The ground-state spin of Cr₉ as a tube of 3 stacked triangles

All 9 sites are Cr³⁺ (s = 3/2). H = Σ J Sᵢ·Sⱼ over 15 bonds (model values, cm⁻¹):
J = 12 on 1–4, 2–5, 3–6, 4–7, 5–8, 6–9
J = 8 on 1–2, 1–3, 2–3, 4–5, 4–6, 5–6, 7–8, 7–9, 8–9
Without diagonalizing, which total spin from 1/2 to 27/2 has the least energy E(S)? M is the total Sᶻ.

Bounds are rounded outwards (lower ones down, upper ones up). Differences and the percentage come from the printed bounds.

Lieb–Mattis fails on the loop 1–2–3–1, with its 3 antiferromagnetic bonds. A best collinear state turns 2, 4, 6, 8 down and frustrates 1–3, 4–6, 7–9, for an energy −324 + 2×54 = −216 and |M| = 3/2.

S(A) sums the spins on the sites A, and a ⊗ b → c gives the sizes of two spins and of their sum. In a coupled state Sᵢ acts as gᵢS(A) (projection theorem), with g = 1 at first. Joining A to B adds the energy K times the product S(A)·S(B), where K = Σ J gᵢgⱼ over the bonds between them:
  Align S(1,7) to 3: g = 1/2.
  Align S(2,8) to 3: g = 1/2.
  Align S(3,9) to 3: g = 1/2.
  S(3,9) with S₆, 3 ⊗ 3/2 → 3/2: product (3.75 − 12 − 3.75)/2 = −6, K = 2×12×(1/2) = 12, energy −72; g scales by (12 − 6)/3.75 = 8/5 and −3/5.
  S(2,8) with S₅, 3 ⊗ 3/2 → 3/2: product (3.75 − 12 − 3.75)/2 = −6, K = 2×12×(1/2) = 12, energy −72; g scales by (12 − 6)/3.75 = 8/5 and −3/5.
  S(2,5,8) with S(3,6,9), 3/2 ⊗ 3/2 → 2: product (6 − 3.75 − 3.75)/2 = −0.75, K = 2×8×(4/5)×(4/5) + 8×(−3/5)×(−3/5) = 13.12, energy −9.84; g scales by 1/2 and 1/2.
  S(2,3,5,6,8,9) with S₄, 2 ⊗ 3/2 → 7/2: product (15.75 − 6 − 3.75)/2 = 3, K = 2×8×(−3/10) = −4.8, energy −14.4; g scales by (6 + 3)/15.75 = 4/7 and 3/7.
  S(1,7) with S(2…6,8,9), 3 ⊗ 7/2 → 1/2: product (0.75 − 12 − 15.75)/2 = −13.5, K = 4×8×(8/35)×(1/2) + 2×12×(3/7)×(1/2) = 8.8, energy −118.8.
So min E ≤ −2×72 − 9.84 − 14.4 − 118.8 = −287.04, with S = 1/2. A matrix-product state certifies E(1/2) ≤ −302.52. Any sector with a lower bound above that is out.

Split H − 32M into solvable pieces, whose minima add up to a lower bound. M′ is a piece's own M:
  12 S₁·S₄ − 12M′ is least at 3/2 ⊗ 3/2 → 0: 12×(−3.75) − 12×0 = −45; likewise S₂·S₅, S₃·S₆, S₄·S₇, S₅·S₈ and S₆·S₉
  4 S(1,2,3)² − 20M′ is least at spin 3/2: 4×3.75 − 20×(3/2) = −15; likewise S(7,8,9)²
  4 S(4,5,6)² − 8M′ is least at spin 1/2: 4×0.75 − 8×(1/2) = −1
The pieces' fields total 20 + 12 = 32 on 1, 2, 3, 7, 8, 9; 2×12 + 8 = 32 on 4, 5, 6. Subtract the squares' s(s+1) terms, 135. The sum is −6×45 − 2×15 − 1 − 135 = −436, so at M = S, E(S) ≥ −436 + 32S. That reaches −302.52 at S ≈ 4.17, and excludes S ≥ 9/2.

A moment bound minimizes ⟨H⟩ requiring only ⟨O†O⟩ ≥ 0 for spin polynomials O of a given degree (at degree 3, scalars and vectors on connected sites), and that S² acts as S(S+1) in the moments used. Optimality adds two facts about a sector's lowest state: ⟨[H, Sᵢ·Sⱼ×Sₖ]⟩ = 0, and ⟨[O, [H, O]]⟩ ≥ 0 for O = Σ c Sᵢ·Sⱼ. Certified bounds on E(S) (costs are for S = 1/2), with a dash where one wasn't run:
S | multiplets | degree 1 (6 moments, <0.1 s) ≥ | degree 2 (80, <0.1 s) ≥ | + optimality (80, 0.1 s) ≥ | + degree 3 (427, 0.6 s) ≥ | trial ≤
1/2 | 2400 | −402.86 | −307.77 | −306.98 | −303.81 | −302.52
3/2 | 4269 | −394.28 | −299.16 | −298.44 | −295.38 | −293.39
5/2 | 5256 | −379.94 | −284.68 | – | – | –
7/2 | 5300 | −359.81 | −264.24 | – | – | –
The spins not listed are already excluded.

Degree 1 removes none; degree 2 removes S = 3/2, 5/2 and 7/2. E(1/2) is enclosed to 1.29 cm⁻¹ (0.43% of 302.52). So the ground state has S = 1/2, and not the collinear 3/2. The lowest level of another spin lies between −295.38 + 302.52 = 7.14 and −293.39 + 303.81 = 10.42 cm⁻¹ higher.

Uncertified, symmetrized ⟨Sᵢ·Sⱼ⟩ at S = 1/2 in the last relaxation (trial state in brackets), for one bond of each symmetry class: −1.45 (−1.43) on 1–2, −2.85 (−2.85) on 1–4, −1.20 (−1.20) on 4–5.